A one-dimensional cluster ABC with contact forces

The real line holds one particle A of mass 1, one particle B of mass 9 and a fixed centre C. H = Σpᵢ²/2mᵢ + Σgᵢⱼδ(xᵢ − xⱼ) over three pairs (ħ = 1), where g(AB) = −1, g(AC) = 0 and g(BC) = −1. Is ABC stable, and where is the bottom E of its spectrum?

Decimal bounds, including those on the margin of stability, are rounded outwards (lower ones down, upper ones up). Percentages come from the printed bounds.

A pair of reduced mass μ has the cusp exp(−κ|x|), with κ = −μg: κ(AB) = 1 × 9/10 = 9/10, κ(AC) = 0 × 1 = 0 and κ(BC) = 1 × 9 = 9. So AB is bound at −½ × 9/10 × 1 = −9/20 and BC is bound at −½ × 9 × 1 = −9/2.

Share each particle's kinetic energy equally among its attractive pairs (one for A, two for B), which then have reduced masses μ(AB) = 18/19 and μ(BC) = 18. That gives E ≥ −Σμg²/2 = −180/19 ≥ −9.4737.

Barta: E is at least the least Hψ/ψ of any positive ψ. The product ψ of the three cusps cancels every δ, and decays in each gap at the rate a = Σκ of the pairs spanning it. With vᵢ = −∂ᵢ ln ψ/mᵢ, the three orderings up to reflection have
ordering | a | v | Hψ/ψ = −Σ½mv² | probability
ABC | 9/10, 9 | −9/10, −9/10, 0 | −81/200 − 729/200 = −81/20 | 1/2
ACB | 9/10, 99/10 | −9/10, 0, 11/10 | −81/200 − 1089/200 = −117/20 | 5/11
BAC | 99/10, 9 | −11/10, 9/10, 0 | −1089/200 − 81/200 = −117/20 | 1/22
The least value, in ACB and BAC, proves E ≥ −117/20 = −5.8500. The probabilities go as 1/Πa, and averaging gives E ≤ −99/20 = −4.9500.

The v need not be a gradient. Squaring ∂ᵢ + mᵢvᵢ proves E ≥ −max Σ½mv² whenever the separation speeds of two neighbours, before and after their exchange, add up to at least −2g: 2 for AB, 0 for AC and 2 for BC. The centre C keeps v = 0. The optimum rounds to this, with v reversed and negated in mirror images.
ordering | v | Σ½mv²
ABC | −1.09, −0.99, 0 | 5.0045
ACB | −0.89, 0, 1.01 | 4.9865
BAC | −1.01, 0.89, 0 | 4.9865
In ACB, for instance, AC has 0.89 − 0.89 = 0 with CAB and CB has 1.01 + 0.99 = 2 with ABC. Hence E ≥ −5.0045.

For an upper bound, let the rate in a gap depend freely on the two groups that it separates: a = 0.95 for A–BC, 9.6 for B–AC and 9.3 for C–AB.
ordering | probability | v | Σ½mv² | contacts Σga
ABC | 0.4836 | −0.95, −167/180, 0 | 4.325 | −0.95 − 9.3 = −10.25
ACB | 0.4685 | −0.95, 0, 16/15 | 5.571 | −9.6
BAC | 0.0479 | −16/15, 0.3, 0 | 5.165 | −9.6
The unrounded entries give E ≤ −4.9654, and sums of 3, 8 and 24 such functions give −4.9721, −4.9804 and −4.9817 (0.46 s).

Against E ≤ −4.9817, relative gaps are 90% for shared kinetic energy, 17% for Barta and 0.26% for the unrounded v, whose bound is −4.9947 (6 ms). Uncertified, the optimum's multipliers (and the trial state) give probability 0.495 (0.486) to ACB, 0.451 (0.465) to ABC and 0.054 (0.049) to BAC, while ⟨δ⟩ is 0.98 (0.95) for AB, 0.88 (0.89) for AC and 9.01 (9.01) for BC.

Thresholds are −9/2 for A + BC, −9/20 for C + AB and 0 for B + AC. So ABC is stable, by at least 0.4817 and at most 0.4947, against A + BC.